Temple's bound with a proved gap for an 11-site piece of the triangular lattice in the Hubbard model

The sites, with one orbital each, lie on a triangular grid:

     1
   2   3
 4       5   6   7
   8   9      10
    11

The 14 nearest-neighbour bonds are 1–2–3, 5–6–7, 8–9, 1–3, 2–4, 3–5, 4–8, 5–9, 6–10, 7–10, 8–11 and 9–11. The Hamiltonian is H = −t Σ hᵢⱼ + U Σ nᵢ↑nᵢ↓, where hᵢⱼ = Σσ (c†ᵢσ cⱼσ + h.c.) hops along a bond. Here t = 1 and U = 4, so energies are in units of t.

With four electrons and total spin 1, this finite lattice model has 1,485 multiplets, with energies E₀ ≤ E₁ ≤ …. We bound E₀ from both sides, using only products of the Hamiltonian with vectors.

Bounds are rounded outwards: lower ones (including Temple's ρ) down, and upper ones (the mean energies) up. Differences and percentages come from the printed numbers.

Temple's inequality says that a state with mean energy m and variance σ² gives E₀ ≥ m − σ²/(ρ − m), provided that m < ρ ≤ E₁. It follows from ⟨(H − E₀)(H − ρ)⟩ ≥ 0. A Ritz value for E₁ is an upper bound, so it can't serve as ρ. But the repulsion is positive, so no level Eⱼ falls as U grows, and at U = 0 all are known. The one-electron levels are −2.6501, −2.1053, −2, −1, −0.0980, 1 (four times), 1.6915 and 2.1619. Listing their occupations from the lowest up, the free triplets begin:

level | occupations | energy
E₀ | 211 | −9.4055
E₁ | 121 | −8.8607
E₂ | 112 | −8.7554
E₃ | 2101 | −8.4055
E₄ | 2011 | −8.3002
E₅ | 1201 | −7.8607

The free E₁ gives ρ = −8.861, but at U = 4 the best trial state has m = −8.6944479, which is above it. So start from E₃ ≥ −8.406 and raise U in steps, with the start and the steps planned from the numerical low spectrum up to the final U. Eⱼ ≥ x means that at most j levels lie below x, so finding i of them in a window under x leaves at most j − i below the window, there and at all larger U. Residuals verify each value to 10⁻⁴ (0.01 s in all, without the planning).

U | known | eigenvalues found below that | conclusion
1.35 | E₃ ≥ −8.406 | −8.4090 | E₂ ≥ −8.410
2 | E₂ ≥ −8.410 | −8.4194 | E₁ ≥ −8.420

So ρ = −8.420 is valid at U = 4, whereas such a chain from E₂ is estimated to end near −8.76. The trial states are Lanczos vectors grown from the free ground triplet, which has Σ⟨nᵢ↑nᵢ↓⟩ = 2×0.0193 + 2×0.0386 + 2×0.0450 + 0.0073 + 0.0256 + 0.0259 + 2×0.0069 = 0.2784, and so m ≈ −9.4055 + 4×0.2784. The tridiagonal matrix begins with −8.29, 0.12, −3.57, −0.95, −2.09 on its diagonal and 1.79, 1.82, 2.53, 3.25 beside it. Lehmann's bound is Temple's for the vector of the same Krylov space that makes it highest. Widths are shares of the 0.403 that m gains in all.

Lanczos steps | m ≥ E₀ | σ² | ρ − m | Temple | width | Lehmann | width
0 | −8.291 | 3.21 | −0.129 | no bound | – | no bound | –
1 | −8.658 | 0.133 | 0.238 | −9.22 | 139% | −9.20 | 134%
2 | −8.6860 | 0.0372 | 0.2660 | −8.83 | 36% | −8.80 | 28%
3 | −8.691 | 0.00951 | 0.271 | −8.727 | 8.9% | −8.718 | 6.7%
4 | −8.693778 | 0.003073 | 0.273778 | −8.706 | 3.0% | −8.7015 | 1.9%
6 | −8.694382 | 0.000244 | 0.274382 | −8.69528 | 0.22% | −8.69502 | 0.16%
8 | −8.694438 | 0.000037 | 0.274438 | −8.69458 | 0.035% | −8.694523 | 0.021%
10 | −8.6944479 | 0.0000114 | 0.2744479 | −8.694490 | 0.010% | −8.694467 | 0.0047%

Taking E₀ ≈ −8.6944479, after two steps the upper bound is off by 0.0084 and Temple's by 0.14. The inequality allows the admixed states to sit at ρ, 0.274 above E₀, while their typical excitation energy σ²/(m − E₀) is 0.0372/0.0084 ≈ 4.4. The numerical E₁ ≈ −8.183 in place of ρ would narrow Temple's last bracket by a factor of 1.86. Temple's last bound is −8.694490, and Lehmann's best gives −8.694467 ≤ E₀ ≤ −8.6944479. This triplet is nondegenerate, with the next at least 0.2744479 higher.